The form factor and inner probability of an electron screened by a frozen 1s cloud, for l = 0

One particle moves in the 3D continuum with H = −½∇² + V, where V = −3/r + (−1/r − 7/2) exp(−7r). Its lowest state with angular momentum l = 0 is ψ, with energy E₀. Enclose the form factor F = ⟨sin(qr)/(qr)⟩ at q = 7/2 and the inner probability P that r < 1/2, using trial functions that are exp(−κr) times a polynomial of n terms. Bounds are rounded outwards. Widths are taken from the printed bounds; other table entries, intermediate steps and diagnostics use unrounded values.

The bound τ is rounded up, except where it multiplies another number. The table's energies E are rounded up too.

The cloud's potential is positive, so V ≥ −4/r, and the second l = 0 level is at least that Coulomb problem's, β = −2.

Take the radial trial function φ = (1 + r/10)g, with g = exp(−4r). Averages over the density g²r² are [rᵏ exp(−μr)] = 256(k + 2)!/(8 + μ)^(k + 3). Hφ = hg, with h = 9/(10r) − 15/2 − 4r/5 + (−1/r − 18/5 − 7r/20) exp(−7r). The squared norm is 1 + 3/40 + 3/1600 = 1723/1600, while [(1 + r/10)h] ≈ 18/5 − 741/100 − 93/160 − 3/200 − 256/225 − 9472/16875 − 0.02154193 − 0.0002831802 ≈ −6.12716 and [h²] ≈ 35.1197. So E ≈ −5.6898, which before rounding leaves the variance σ² ≈ 0.23930. By Temple and Eckart, φ's angle to ψ has tan θ ≤ τ = σ/(β − E) = 0.48919/3.6898 ≈ 0.1326.

Expanding ⟨ψ|A|φ⟩ about either state shows that their means differ by at most τ(Δ + Δ_ψ), where Δ and Δ_ψ are the standard deviations of A in φ and ψ. For A = sin(7r/2)/(7r/2), φ has ⟨A⟩ ≈ 0.6935 and ⟨A²⟩ ≈ 0.55445, so Δ = 0.2712. The gap limits ψ's spread: Aψ's excited part has the energy ½⟨A′²⟩, so Δ_ψ² ≤ ⟨A′²⟩/(2(β − E)) ≤ 0.6443², as |A′| ≤ 7/4. So ⟨A⟩ ≤ 0.6935 + 0.1326×(0.2712 + 0.6443) ≈ 0.8149, and likewise ⟨A⟩ ≥ 0.572.

In φ, P = 1 − (23743/1723) exp(−4) ≈ 0.7476 = sin²(1.044). A projector's angle changes by at most θ ≤ 0.1319, so P lies in [0.625, 0.853].

Each row takes the round κ with the least τ, in a range set by a numerical estimate of ⟨r⟩, with round coefficients up to n = 2 and Ritz vectors beyond, all evaluated in exact rationals. The times leave out the search:
n | κ | ms | E | σ | τ | F in φ | in ψ | P in φ | in ψ
1 | 4 | 0.6 | −5.66874 | 0.629 | 0.172 | 0.7045 | [0.548, 0.861] | 0.7619 | [0.605, 0.889]
2 | 4 | 2 | −5.68975 | 0.489 | 0.133 | 0.6935 | [0.572, 0.815] | 0.7476 | [0.625, 0.853]
3 | 13/3 | 2 | −5.71348 | 0.0537 | 0.0145 | 0.6602 | [0.646, 0.674] | 0.7047 | [0.691, 0.718]
4 | 13/3 | 3 | −5.71352 | 0.0297 | 0.00799 | 0.6599 | [0.652, 0.668] | 0.7047 | [0.697, 0.712]
6 | 5 | 7 | −5.71354 | 0.00660 | 0.00178 | 0.6600 | [0.6583, 0.6617] | 0.7047 | [0.7030, 0.7064]
8 | 11/2 | 10 | −5.71354 | 0.00116 | 0.000313 | 0.65997 | [0.65967, 0.66027] | 0.70472 | [0.70443, 0.70501]
12 | 11/2 | 18 | −5.71354 | 8.97×10⁻⁵ | 2.42×10⁻⁵ | 0.659970 | [0.659947, 0.659993] | 0.704718 | [0.704695, 0.704740]

The last intervals are 0.0070% and 0.0064% of their middles wide. Finite differences (uncertified) give F = 0.6600 and P = 0.7047, and the rest of the spectrum from −1.24, so β keeps 83% of the gap. The worked φ's true tan θ is 0.062, against 0.14. For F, the true Δ_ψ is 0.295, against the last row's bound of 0.643.